One electron in C₂Li₂¹⁷⁺, with neighbouring nuclei 0.5 bohr apart

Nuclei of charges 3, 6, 6 and 3 are fixed in that order on a line, 0.5 bohr apart. In atomic units and in the continuum, an electron has h = −∇²/2 − Σ Zₖ/rₖ. Bound its lowest level E.

Final and intermediate bounds are rounded outwards (lower ones down, upper ones up), with their coefficients rounded in the safe direction. Gaps come from the printed bounds.

1. The united atom. With kinetic shares 1/6, 1/3, 1/3, 1/6, h is an average of atoms of charge 18, so E ≥ −18²/2 = −162.

2. One function on each nucleus. With K = (κ² − ∇²)/2, each 1/rₖ is K/κ on e^(−κrₖ) and at most K/(2κ) on its K-orthogonal complement (Coulomb Sturmians). In K's inner product their normalized overlap is S = (1 + κd)e^(−κd) at distance d. So h's nth level is at least −κ²/2 if Σ Zₖ + λₙ ≤ 2κ, where λₙ is the nth largest eigenvalue of SₖₗZₗ.
At κ = 12.1, S is at most 0.0167 (d = 0.5), 0.0001 (d = 1) and 0.0001 (d = 1.5), and λ₁ is at most the largest row sum with the weights 0.032, 1, 1, 0.032:
nuclei 1 and 4: 3 + (6·0.0167 + 6·0.0001 + 0.096·0.0001)/0.032 ≤ 6.151
nuclei 2 and 3: 6 + 6.096·0.0167 + 0.096·0.0001 ≤ 6.102
As 18 + 6.151 ≤ 2·12.1, E ≥ −12.1²/2 ≥ −73.21.

3. A ball around each nucleus. For any vector field F, −∇² ≥ div F − F². Take F outward, of size Z(1 − x²) with x = r/a, in disjoint balls of radius a, and zero outside. In a ball that leaves the potential −W, with W ≤ Z²(1 − x²)²/2 + 2Zx/a + Σ Zₖ/(dₖ − ax), summed over the other nuclei at distances dₖ. That sum is convex, so it lies below its chord. The resulting quartic is convex for x ≥ 0.6, and below that x² − x⁴/2 ≥ 0.82x². Outside the balls the attraction is harmonic, so it peaks on a surface, where it's below W. Hence E ≥ −max W.
Nuclei 1 and 4, a = 0.25: the chord runs from 6/0.5 + 6 + 3/1.5 = 20 to 6/0.25 + 6/0.75 + 3/1.25 = 34.4, so
W ≤ 24.5 + 38.4x − 9x² + 9x⁴/2 ≤ max(24.5 + 0.6·38.4 − 0.36·7.38, 58.4) = 58.4.
Nuclei 2 and 3, a = 0.25: the chord runs from 9/0.5 + 3 = 21 to 9/0.25 + 3/0.75 = 40, so
W ≤ 39 + 67x − 36x² + 18x⁴ ≤ max(39 + 0.6·67 − 0.36·29.52, 88) = 88.
So E ≥ −88.

4. A trial state. Put e^(−s) at nucleus 2, with s = 6r. Its kinetic energy is (1/2)·6², and its potential is 6·v(s), with v = 1/s − (1/s + 1)e^(−2s).
Charge 6 at the centre: v = 1.
Charge 9 at distance 0.5: s = 3 and v ≥ 0.33002.
Charge 3 at distance 1: s = 6 and v ≥ 0.16665.
So E ≤ (1/2)·6² − 6·(6 + 9·0.33002 + 3·0.16665) ≤ −38.82.

Result: −73.21 ≤ E ≤ −38.82. Relative to the trial state's total binding, 38.82, the gaps are 317% (united atom), 88.6% (Sturmians) and 127% (balls). A Gaussian basis gives −41.41 (uncertified), 31.8 above the lower bound and 2.59 below the upper. The nuclei repel by 72/0.5 + 36 + 9/1.5 = 186, so the total is at least 112.79, above the −18 of separated nuclei.

Second case. Nuclei of charges 3, 6, 6 and 3 are fixed in that order on a line, 1.2 bohr apart.

1. The united atom. As in the last case.

2. A ball around each nucleus.
Nuclei 1 and 4, a = 0.6: the chord runs from 6/1.2 + 6/2.4 + 3/3.6 ≤ 8.334 to 6/0.6 + 6/1.8 + 3/3 ≤ 14.34, so
W ≤ 12.834 + 16.01x − 9x² + 9x⁴/2 ≤ max(12.834 + 0.6·16.01 − 0.36·7.38, 24.344) ≤ 24.35.
Nuclei 2 and 3, a = 0.6: the chord runs from 9/1.2 + 3/2.4 = 8.75 to 9/0.6 + 3/1.8 ≤ 16.67, so
W ≤ 26.75 + 27.92x − 36x² + 18x⁴ ≤ max(26.75 + 27.92²/(4·29.52), 36.67) = 36.67.
So E ≥ −36.67.

3. A trial state. Put e^(−s) at nucleus 2, with s = 6r. Its kinetic energy is (1/2)·6², and its potential is 6·v(s), with v = 1/s − (1/s + 1)e^(−2s).
Charge 6 at the centre: v = 1.
Charge 9 at distance 1.2: s = 7.2 and v ≥ 0.13888.
Charge 3 at distance 2.4: s = 14.4 and v ≥ 0.069444.
So E ≤ (1/2)·6² − 6·(6 + 9·0.13888 + 3·0.069444) ≤ −26.74.

Result: −36.67 ≤ E ≤ −26.74. Relative to the trial state's total binding, 26.74, the gaps are 506% (united atom) and 37.1% (balls). The nuclei repel by 72/1.2 + 36/2.4 + 9/3.6 = 77.5, so the total is at least 40.83, above the −18 of separated nuclei.

Third case. Nuclei of charges 3, 6, 6 and 3 are fixed in that order on a line, 1.65 bohr apart.

1. The united atom. As in the last case.

2. A ball around each nucleus.
Nuclei 1 and 4, a = 0.825: the chord runs from 6/1.65 + 6/3.3 + 3/4.95 ≤ 6.061 to 6/0.825 + 6/2.475 + 3/4.125 ≤ 10.43, so
W ≤ 10.561 + 11.65x − 9x² + 9x⁴/2 ≤ max(10.561 + 0.6·11.65 − 0.36·7.38, 17.711) ≤ 17.72.
Nuclei 2 and 3, a = 0.825: the chord runs from 9/1.65 + 3/3.3 ≤ 6.364 to 9/0.825 + 3/2.475 ≤ 12.13, so
W ≤ 24.364 + 20.32x − 36x² + 18x⁴ ≤ max(24.364 + 20.32²/(4·29.52), 26.684) ≤ 27.87.
So E ≥ −27.87.

3. A trial state. Put e^(−s) at nucleus 2, with s = 6r. Its kinetic energy is (1/2)·6², and its potential is 6·v(s), with v = 1/s − (1/s + 1)e^(−2s).
Charge 6 at the centre: v = 1.
Charge 9 at distance 1.65: s = 9.9 and v ≥ 0.10101.
Charge 3 at distance 3.3: s = 19.8 and v ≥ 0.050505.
So E ≤ (1/2)·6² − 6·(6 + 9·0.10101 + 3·0.050505) ≤ −24.36.

Result: −27.87 ≤ E ≤ −24.36. Relative to the trial state's total binding, 24.36, the gaps are 565% (united atom) and 14.4% (balls). The nuclei repel by 72/1.65 + 36/3.3 + 9/4.95 ≥ 56.36, so the total is at least 28.49, above the −18 of separated nuclei.